Choosing N-representability conditions beyond P, Q and G: 5 electrons in 5 orbitals of the radical cation of carbon disulfide

CS₂⁺, the radical cation of carbon disulfide (SMILES S=C=S, with its heavy atoms numbered from the left). It lies along z. Bond lengths in Å: S1–C, C–S3 1.56. We keep 5 electrons in 5 localized ROHF/6-31G orbitals of the doublet, and freeze the other 32. Filled in the mean field: 1 = πy(S1–C–S3), 2 = πx(C–S3). Half filled: 3 = py(S1) − py(S3). Empty: 4 = πx*(S1–C–S3), 5 = πy*(S1–C–S3).

H = Σ h_pq E_pq + ½ Σ (pq|rs)(E_pq E_rs − δ_qr E_ps), where E_pq = a_p†a_q + b_p†b_q, and a and b annihilate up and down electrons. Our bounds are for this finite model, defined by these rounded integrals, with h_pq = h_qp, (pq|rs) = (qp|rs) = (rs|pq) and all others zero. All energies are in millihartree.
h11 = −2048, h22 = −2065, h33 = −1773, h44 = −1794, h55 = −1725, h13 = 153, h15 = 140, h24 = 36, h35 = 150
(11|11) = 384, (11|22) = 317, (11|33) = 308, (11|44) = 374, (11|55) = 385, (22|22) = 435, (22|33) = 297, (22|44) = 345, (22|55) = 319, (33|33) = 329, (33|44) = 293, (33|55) = 312, (44|44) = 442, (44|55) = 387, (55|55) = 400
(12|12) = 10, (13|13) = 88, (14|14) = 12, (15|15) = 98, (23|23) = 12, (24|24) = 82, (25|25) = 8, (34|34) = 6, (35|35) = 87, (45|45) = 16
(11|15) = −76, (11|24) = −46, (22|13) = −81, (22|15) = −20, (22|24) = 47, (22|35) = −78, (33|15) = 21, (33|24) = 7, (44|15) = −86, (44|24) = −69, (55|15) = −79, (55|24) = −47
(12|14) = −4, (12|23) = −9, (12|25) = 2, (12|34) = −4, (12|45) = 9, (13|24) = −44, (13|35) = 84, (14|23) = −3, (14|25) = 7, (14|45) = −8, (15|24) = 54, (23|25) = −7, (23|34) = 5, (23|45) = −6, (24|35) = −45, (25|34) = −5, (25|45) = −3

How cheaply can we bound the energy E of the lowest doublet to within 3? The variational 2-RDM (two-electron reduced density matrix) lower bound, or bootstrap, is a semidefinite program. Its unknowns are the one- and two-body moments (expectation values), and it minimizes ⟨H⟩ under conditions that the true state meets. The moments that it finds, the minimizer, need not be those of any state. They can be taken real, and averaged over spin rotations and the changes of orbitals' signs that leave H unchanged. For an open shell, averaging over rotations makes the program smaller but the bound weaker. We start with the sum rules ⟨N⟩ = 5, ⟨E_pq N⟩ = 5⟨E_pq⟩ and ⟨S²⟩ = ¾, and with ⟨O†O⟩ ≥ 0 for every O that removes two electrons (the P condition), adds two (Q) or moves one (G). At each step we try further conditions, going on to larger ones, up to a limit, if none gains much. We shortlist them by their results, and from that list keep the cheapest that meets the target, or else the cheapest that gains at least half as much as the best.

For orbital 1, say, α1 = a1†a1, β1 = b1†b1, α1′ = 1 − α1, n1 = E11, m1 = 2 − n1, q1 = n1 − 1, S1 is its spin, and s1 and d1 project on single and double occupation. A configuration lists the number of electrons in each orbital. The upper bound comes from a truncated configuration-interaction (CI) trial state, here CI in the configurations 22100, 12101, 02102, 11111, 20120, 11210, 21110, 12200, 21011, 10121, 22001 and 01211, at −6889.26. Its main configurations, with their weights rounded down, are 22100 88.3%, 12101 4.9%, 02102 1.9%, 11111 1.1%, 20120 0.91%, 21110 0.85%. We build several such states with the help of full CI, which is affordable here, and pick one with a small error. Full CI also guides the search, by showing how much is left to gain. Numbers are computed in floating point unless they are called proved. Proved bounds are rounded outwards. Unproved energies and gains can be off by 1 in their last digit, as we round them so that they add up. Working uses the printed numbers, an expectation value given without working uses the unrounded moments, and a 0 may be a small number rounded.

Step 1. P, Q and G give −6901.93, which leaves a gap of 12.67. We show a few of the moments, rounded, in units of 10⁻⁴. We mostly pick ones that differ a lot from the trial state's, or that a test below depends on.
moment | meaning | trial state | minimizer
d5 | πy*(S1–C–S3) doubly occupied | 191 | 414
m2 | holes in πx(C–S3) | 521 | 896
n4 | electrons in πx*(S1–C–S3) | 521 | 853
m1n5 | holes in πy(S1–C–S3) times electrons in πy*(S1–C–S3) | 1396 | 1888
S1·S5 | spin correlation of πy(S1–C–S3) and πy*(S1–C–S3) | 42 | −23
S2·S5 | spin correlation of πx(C–S3) and πy*(S1–C–S3) | 30 | 115
E51² | a pair from πy(S1–C–S3) to πy*(S1–C–S3) | −2600 | −3391
Against the trial state, the minimizer changes the terms of H that move no electrons by +15.9. Among the others, it saves most on moving a pair from πy(S1–C–S3) to πy*(S1–C–S3) (−7.8), then two electrons from πy(S1–C–S3) and πx(C–S3) to πx*(S1–C–S3) and πy*(S1–C–S3) (−6.6), then a pair from πx(C–S3) to πx*(S1–C–S3) (−4.6).

To find the numbered tests, we scan thousands of simple inequalities at the minimizer, and pick a few that it breaks, favouring short ones with a large estimated gain. For contrast, we sometimes add one that it meets.

(1) X = α3 + α5 − α1′ takes integer values, so X(X − 1) ≥ 0.
⟨½X(X − 1)⟩ = ⟨α1′ − α1′α3 − α1′α5 + α3α5⟩ = 598 − 437 − 480 + 193 = −126, which is impossible. The trial state gives 5.1.

(2) The spin of πx(C–S3) can couple to πy*(S1–C–S3) only while that holds one electron, and S2·S5 is −¾ in a singlet and ¼ in a triplet. So S2·S5 ≤ ¼ s5.
⟨¼ s5 − S2·S5⟩ = ¼(205) − 115 ≈ −64, which is impossible. The trial state gives 133.

(3) While πy*(S1–C–S3) holds one electron, the other orbitals have spin 0 or 1, to make ½ in all. Then S5·S = ½(S² + S5² − (S − S5)²) is ¾ or −¼. So S5·S ≥ −¼ s5.
⟨S5·S⟩ = ⟨¾ s5 + S1·S5 + S2·S5 + S3·S5 + S4·S5⟩ = ¾(205) + (−23) + 115 + (−194) + (−52) = −0.25
⟨¼ s5 + S5·S⟩ = ¼(205) + (−0.25) = 51, so it holds. The trial state gives 482.

Erdahl's T1 condition is ⟨O†O + OO†⟩ ≥ 0 for any sum O of products of three annihilators. The three-body terms cancel. T2 is like T1, but for products of a creator followed by two annihilators. Braces limit O to some orbitals. Three sets in braces give the orbitals for each of O's three factors. Doublet or quartet limits O to that spin. We can ask that a few orbitals have a positive reduced density matrix, with only the electron numbers and spins that the other orbitals can complete. Its higher moments are new unknowns, shared with any other condition on those orbitals.
A condition's cost is its number of Lagrange multipliers: one for an equation or inequality, and r(r + 1)/2 for each spin block with r rows, which makes 1000 for P, Q and G. Its least eigenvalue is that of its matrix at the current minimizer, in the moments' units, with a row for each distinct product of operators. Its gain is the rise in the bound when we add it and solve again. A density matrix has a row for each allowed state. Higher moments are chosen to make the least eigenvalue as large as possible, even where kept conditions share them.
To search for good orbitals for a type of condition, we estimate the gains of many choices, solve with up to three of the most promising, and list the best. Other candidates may just take the orbitals of a numbered test. In all we solve with 17 conditions, and list 10.
condition | cost | least eigenvalue | gain
(1) alone | 1 | – | 1.77
(3) alone | 1 | – | 0.00
(1) for every choice of orbitals | 10 | – | 1.77
density matrix of {2,5} | 15 | −32 | 0.19
(2) for every choice of orbitals | 20 | – | 0.24
T1 on {1,3,5} | 37 | −125 | 2.92
T2 on {2,5} | 39 | −52 | 0.05
quartet T2 on {1,3,5} | 45 | −202 | 2.06
T2 on {1,3,5}†{2}{2,4} | 51 | −202 | 2.03
density matrices of all pairs | 150 | −32 | 0.34
We keep (1) alone, and the gap falls to 10.90.

Step 2.
moment | meaning | trial state | minimizer
m2 | holes in πx(C–S3) | 521 | 775
n4 | electrons in πx*(S1–C–S3) | 521 | 783
m2n4 | holes in πx(C–S3) times electrons in πx*(S1–C–S3) | 727 | 1146
m2q3 | holes in πx(C–S3) times excess electrons in orbital 3 | 67 | 220
E51² | a pair from πy(S1–C–S3) to πy*(S1–C–S3) | −2600 | −3432

(4) This tests the amplitude for moving an electron from orbital 3 to πy*(S1–C–S3) with the T1 operators u = a2b3a4, v = a2b4a5 and w = a3a4b4, writing (u,v) for ⟨u†v + vu†⟩.
(u,u) = ⟨α2β3α4 + α2′β3′α4′⟩ = ⟨α2′ − α2′β3 − α2′α4 + β3α4⟩ = 388 − 265 − 379 + 245 = −11, which is already impossible
(v,v) = ⟨α2β4α5 + α2′β4′α5′⟩ = ⟨α2′ − α2′β4 − α2′α5 + β4α5⟩ = 388 − 194 − 80 + 138 = 252
(w,w) = ⟨α3α4β4 + α3′α4′β4′⟩ = ⟨1 − α3 − α4 − β4 + α3α4 + α3β4 + α4β4⟩ = 10000 − 5053 − 392 − 392 + 230 + 245 + 192 = 4830
(u,v) = ⟨a5†b4†b3a4⟩ = −75
(u,w) = ⟨−a3†b4†b3a2⟩ = 248
(v,w) = ⟨−a3†a4†a5a2⟩ = −162
For O = 20u + 5v − w, (O,O) = 400(−11) + 25(252) + 4830 + 200(−75) − 40(248) − 10(−162) = −16570, which is impossible. The trial state gives 5110. Mixing in 16570/21680 ≈ 76% of the trial state would repair it, so alone it can close at most that much of the gap.

(5) This tests the amplitude for moving two electrons from πy(S1–C–S3) and πx*(S1–C–S3) to πx(C–S3) and πy*(S1–C–S3) with the T2 operators u = a1†a2a4, v = b4†a4b5 and w = b5†a4b4.
(u,u) = ⟨α1′α2α4 + α1α2′α4′⟩ = ⟨α2′ − α1′α2′ + α1′α4 − α2′α4⟩ = 388 − 119 + 121 − 379 = 11
(v,v) = ⟨α4β4′β5 + α4′β4β5′⟩ = ⟨β4 − α4β4 + α4β5 − β4β5⟩ = 392 − 192 + 138 − 75 = 263
(w,w) = ⟨α4β4β5′ + α4′β4′β5⟩ = ⟨β5 + α4β4 − α4β5 − β4β5⟩ = 562 + 192 − 138 − 75 = 541
(u,v) = ⟨−a1†b5†b4a2⟩ = 76
(u,w) = ⟨−a2†b5†b4a1⟩ = 134
(v,w) = 0
For O = 4u − v − w, (O,O) = 16(11) + 263 + 541 − 8(76) − 8(134) + 2(0) = −700, which is impossible. The trial state gives 383.

We solve with 25 conditions, and list 11.
condition | cost | least eigenvalue | gain
(4) alone | 1 | – | 0.18
(5) with any coefficients | 6 | −39 | 0.19
(4) with any coefficients | 6 | −40 | 0.20
T2 on {1,3,5}†{2}{4} | 27 | −67 | 0.52
T1 on {1,3,5} | 37 | −94 | 1.15
T2 on {1,2} | 39 | 125 | 0.00
quartet T2 on {1,3,5} | 45 | −27 | 0.29
T2 on {1,3,5}†{2,4}{2,4} | 84 | −81 | 0.69
density matrix of {1,3,5} | 103 | −11 | 2.06
density matrices of {1,2,4} and {1,3,5} | 206 | −11 | 2.63
T1 on {1,3,4,5} | 220 | −96 | 1.78
The last addition has cut the gain of quartet T2 on {1,3,5} from 2.06 to 0.29. We keep the density matrix of {1,3,5}, and the gap falls to 8.84.

Step 3.
moment | meaning | trial state | minimizer
d4 | πx*(S1–C–S3) doubly occupied | 103 | 214
m2 | holes in πx(C–S3) | 521 | 781
n4 | electrons in πx*(S1–C–S3) | 521 | 784
m2n4 | holes in πx(C–S3) times electrons in πx*(S1–C–S3) | 727 | 1204
E41E52 | electrons from πy(S1–C–S3) to πx*(S1–C–S3) and from πx(C–S3) to πy*(S1–C–S3) | 379 | −268

(6) This tests the amplitude for moving an electron from orbital 3 to πy*(S1–C–S3) with the T2 operators u = b4†a4a5, v = b2†a2a5, w = b4†a3a4 and x = b2†a2a3.
(u,u) = ⟨α4β4′α5 + α4′β4α5′⟩ = ⟨β4 − α4β4 + α4α5 − β4α5⟩ = 96
(v,v) = ⟨α2β2′α5 + α2′β2α5′⟩ = ⟨α2′ − α2′β2′ − α2′α5 + β2′α5⟩ = 236
(w,w) = ⟨α3α4β4′ + α3′α4′β4⟩ = ⟨β4 + α3α4 − α3β4 − α4β4⟩ = 157
(x,x) = ⟨α2β2′α3 + α2′β2α3′⟩ = ⟨α2′ − α2′β2′ − α2′α3 + β2′α3⟩ = 218
(u,v) = ⟨−a2†b4†b2a4⟩ = −167
(u,w) = ⟨−a5†a3α4 + a5†a3β4⟩ = −71
(u,x) = 0
(v,w) = 0
(v,x) = ⟨−a5†a3α2′ + a5†a3β2′⟩ = −40
(w,x) = ⟨a2†b4†b2a4⟩ = 167
For O = 3u + 2v + 2w − x, (O,O) = 9(96) + 4(236) + 4(157) + 218 + 12(−167) + 12(−71) − 6(0) + 8(0) − 4(−40) − 4(167) = −710, which is impossible. The trial state gives 150. So alone it can close at most 710/860 ≈ 83% of the gap.

(7) This tests the amplitude for moving an electron from πy(S1–C–S3) to orbital 3 with the T1 operators u = b1a2a4, v = b2a3a4, w = a2a3b4 and x = a1b2a4.
(u,u) = ⟨β1α2α4 + β1′α2′α4′⟩ = ⟨α4 + β1′α2′ − β1′α4 − α2′α4⟩ = 6
(v,v) = ⟨β2α3α4 + β2′α3′α4′⟩ = ⟨β2′ − β2′α3 − β2′α4 + α3α4⟩ = 145
(w,w) = ⟨α2α3β4 + α2′α3′β4′⟩ = ⟨α2′ − α2′α3 − α2′β4 + α3β4⟩ = 202
(x,x) = ⟨α1β2α4 + α1′β2′α4′⟩ = ⟨α4 + α1′β2′ − α1′α4 − β2′α4⟩ = 242
(u,v) = ⟨a3†b2†b1a2⟩ = −71
(u,w) = ⟨a3†b4†b1a4⟩ = 13
(u,x) = ⟨−a1†b2†b1a2⟩ = −68
(v,w) = ⟨−a2†b4†b2a4⟩ = −167
(v,x) = ⟨a3†a1β2′ − a3†a1α4⟩ = 42
(w,x) = 0
For O = 6u + 4v + 3w + x, (O,O) = 36(6) + 16(145) + 9(202) + 242 + 48(−71) + 36(13) + 12(−68) + 24(−167) + 8(42) + 6(0) = −2832, which is impossible. The trial state gives 211.

T2′ extends T2 by letting each of its two squares add its own single annihilators, on any of the same orbitals, to O.
We solve with 18 conditions, and list 9.
condition | cost | least eigenvalue | gain
(7) alone | 1 | – | 0.24
(6) alone | 1 | – | 0.26
quartet T2 on {2,4,5} | 45 | −27 | 0.16
T2′ on {1,2} | 81 | 97 | 0.00
T1 on {2,4}{3,5}{1,3,5} | 157 | −112 | 2.15
T2 on {2,4}†{2,4}{3,5} | 172 | −67 | 0.56
T1 on {2}{3,4,5}{1,2,3,5} | 174 | −87 | 1.47
T1 on {1,2,3,4} | 220 | −81 | 1.32
T2′ on {1,3,5}†{2,3}{2,4} | 541 | −102 | 1.57
We keep T1 on {2,4}{3,5}{1,3,5}, and the gap falls to 6.69.

Step 4.
moment | meaning | trial state | minimizer
m2 | holes in πx(C–S3) | 521 | 740
n4 | electrons in πx*(S1–C–S3) | 521 | 740
m1n4 | holes in πy(S1–C–S3) times electrons in πx*(S1–C–S3) | 235 | 497
m2n4 | holes in πx(C–S3) times electrons in πx*(S1–C–S3) | 727 | 1084
E51E42 | electrons from πy(S1–C–S3) to πy*(S1–C–S3) and from πx(C–S3) to πx*(S1–C–S3) | −1912 | −2276
Against the trial state, the minimizer changes the terms of H that move no electrons by +11.9. Among the others, it saves most on moving two electrons from πy(S1–C–S3) and πx(C–S3) to πx*(S1–C–S3) and πy*(S1–C–S3) (−4.3), then a pair from πx(C–S3) to πx*(S1–C–S3) (−3.2), then an electron from πx(C–S3) to πx*(S1–C–S3) (−2.8).

(8) This tests the amplitude for moving an electron from πy(S1–C–S3) to orbital 3 with the T1 operators u = a1a2b4, v = a1b2a4, w = a2b3a4 and x = a1b1a5.
(u,u) = ⟨α1α2β4 + α1′α2′β4′⟩ = ⟨β4 + α1′α2′ − α1′β4 − α2′β4⟩ = 370 + 97 − 154 − 177 = 136
(v,v) = ⟨α1β2α4 + α1′β2′α4′⟩ = ⟨α4 + α1′β2′ − α1′α4 − β2′α4⟩ = 370 + 151 − 94 − 177 = 250
(w,w) = ⟨α2β3α4 + α2′β3′α4′⟩ = ⟨α2′ − α2′β3 − α2′α4 + β3α4⟩ = 370 − 245 − 365 + 243 = 3
(x,x) = ⟨α1β1α5 + α1′β1′α5′⟩ = ⟨α5 + α1′β1′ − α1′α5 − β1′α5⟩ = 552 + 245 − 380 − 401 = 16
(u,v) = ⟨−a2†b4†b2a4⟩ = −187
(u,w) = ⟨a4†b3†b4a1⟩ = 3
(u,x) = ⟨−a5†b1†b4a2⟩ = 36
(v,w) = ⟨a2†b3†b2a1⟩ = −52
(v,x) = ⟨a5†b1†b2a4⟩ = −61
(w,x) = 0
For O = 2u + 2v + 2w + x, (O,O) = 4(136) + 4(250) + 4(3) + 16 + 8(−187) + 8(3) + 4(36) + 8(−52) + 4(−61) + 4(0) = −416, which is impossible. The trial state gives 95. So alone it can close at most 416/511 ≈ 81% of the gap.

We solve with 19 conditions, and list 10.
condition | cost | least eigenvalue | gain
(8) alone | 1 | – | 0.32
T2′ on {1,2} | 81 | 95 | 0.00
T1 on {1,2}{1,3}{4,5} | 126 | −64 | 0.70
quartet T2 on {2,3,4,5} | 300 | −32 | 0.36
density matrices of {1,2,4}, {2,3,4} and {2,4,5} | 309 | −4.3 | 0.76
T2 on {2,4}†{2,4}{1,3,5} | 378 | −71 | 0.58
T2 on {1,2,4} | 423 | −54 | 0.26
density matrix of {1,2,4,5} | 750 | −2.1 | 1.65
all of T1 | 875 | −73 | 1.49
quartet T2 | 1275 | −49 | 0.65
We keep the density matrix of {1,2,4,5}, and the gap falls to 5.04.

Step 5.
moment | meaning | trial state | minimizer
m2 | holes in πx(C–S3) | 521 | 704
n4 | electrons in πx*(S1–C–S3) | 521 | 702
m2n4 | holes in πx(C–S3) times electrons in πx*(S1–C–S3) | 727 | 1000
S2·S3 | spin correlation of πx(C–S3) and orbital 3 | 19 | 56
E42² | a pair from πx(C–S3) to πx*(S1–C–S3) | −1933 | −2319

(9) This tests the amplitude for moving an electron from orbital 3 to πy*(S1–C–S3) with the T1 operators u = a2b3a4, v = b2a3a4, w = a2a3b4 and x = b2a4a5.
(u,u) = ⟨α2β3α4 + α2′β3′α4′⟩ = ⟨α2′ − α2′β3 − α2′α4 + β3α4⟩ = 6
(v,v) = ⟨β2α3α4 + β2′α3′α4′⟩ = ⟨β2′ − β2′α3 − β2′α4 + α3α4⟩ = 157
(w,w) = ⟨α2α3β4 + α2′α3′β4′⟩ = ⟨α2′ − α2′α3 − α2′β4 + α3β4⟩ = 209
(x,x) = ⟨β2α4α5 + β2′α4′α5′⟩ = ⟨β2′ − β2′α4 − β2′α5 + α4α5⟩ = 147
(u,v) = ⟨−a2†b3†b2a3⟩ = 37
(u,w) = ⟨−a3†b4†b3a4⟩ = −15
(u,x) = ⟨a5†b2†b3a2⟩ = 26
(v,w) = ⟨−a2†b4†b2a4⟩ = −166
(v,x) = ⟨a5†a3β2′ − a5†a3α4⟩ = −30
(w,x) = 0
For O = 5u − 3v − 2w − x, (O,O) = 25(6) + 9(157) + 4(209) + 147 − 30(37) − 20(−15) − 10(26) + 12(−166) + 6(−30) + 4(0) = −696, which is impossible. The trial state gives 420. So alone it can close at most 696/1116 ≈ 62% of the gap.

We solve with 20 conditions, and list 11.
condition | cost | least eigenvalue | gain
(9) alone | 1 | – | 0.06
T1 on {2}{4}{3,5} | 13 | −20 | 0.06
density matrices of all pairs | 150 | 1.1 | 0.00
quartet T2 on {1,2,3,4} | 300 | −6.2 | 0.01
density matrices of {1,2,3}, {1,3,4}, {2,3,4} and {2,3,5} | 412 | −3.6 | 0.27
T2 on {2,3,4} | 423 | −39 | 0.11
T2′ on {2,3,4} | 606 | −39 | 0.11
all of T1 | 875 | −47 | 0.75
T2′ on {2,3,4,5} | 2928 | −70 | 0.22
T2 on {1,2,3,4,5}†{2,4,5}{2,3,4,5} | 3315 | −61 | 0.48
T2 on {1,2,3,4,5}†{2,4}{1,2,3,4,5} | 3870 | −66 | 1.12
We keep all of T1, and the gap falls to 4.29.

Step 6.
moment | meaning | trial state | minimizer
m2 | holes in πx(C–S3) | 521 | 693
n4 | electrons in πx*(S1–C–S3) | 521 | 684
m2n4 | holes in πx(C–S3) times electrons in πx*(S1–C–S3) | 727 | 968
E42² | a pair from πx(C–S3) to πx*(S1–C–S3) | −1933 | −2286
E42E53 | electrons from πx(C–S3) to πx*(S1–C–S3) and from orbital 3 to πy*(S1–C–S3) | 717 | 1098

We solve with 8 conditions, and list 4.
condition | cost | least eigenvalue | gain
density matrices of all pairs | 150 | 0.90 | 0.00
T2′ on {1,2,3} | 606 | 18 | 0.00
T2 on {1,2,3,4} | 2380 | 5.5 | 0.00
T2 on {1,2,3,4,5}†{2,4}{1,2,3,4,5} | 3870 | −46 | 0.65
We keep T2 on {1,2,3,4,5}†{2,4}{1,2,3,4,5}, and the gap falls to 3.64.

In one more step we solve with 6 conditions, but the one that we would keep narrows the gap by only 5%. We stop without it.

These six additions cost 5756, and fall short of the target. Leaving out each addition in turn would lose 0.00, 0.24, 0.00, 0.68, 0.28 and 0.65. For comparison, P, Q and G would leave 5.83 with all of T1 at a cost of 875, or 2.95 with all of T2′ at a cost of 10455.

For the member of the multiplet with Sz = S, which S₊ annihilates, instead of the average over rotations, P, Q and G alone would cost 2795 and leave an energy gap of 5.92.

For the conditions that we kept, the Lagrange multipliers write H as a constant plus terms with nonnegative expectation values (a sum-of-squares certificate, too long to print). Rounding them and the trial state, checking in exact arithmetic and rounding the result outwards proves −6892.90 ≤ E ≤ −6889.25.
Evaluating the certificate in the trial state shows where the remaining gap is, rounded so as to add up: 0.13 in P, 0.15 in Q, 1.19 in G, 0.17 in the density matrix of {1,3,5}, 0.69 in the density matrix of {1,2,4,5}, 0.54 in all of T1 and 0.77 in T2 on {1,2,3,4,5}†{2,4}{1,2,3,4,5}. The other conditions have under 0.01 each. Full CI gives −6890.96, so 1.70 of the gap is the trial state's own error.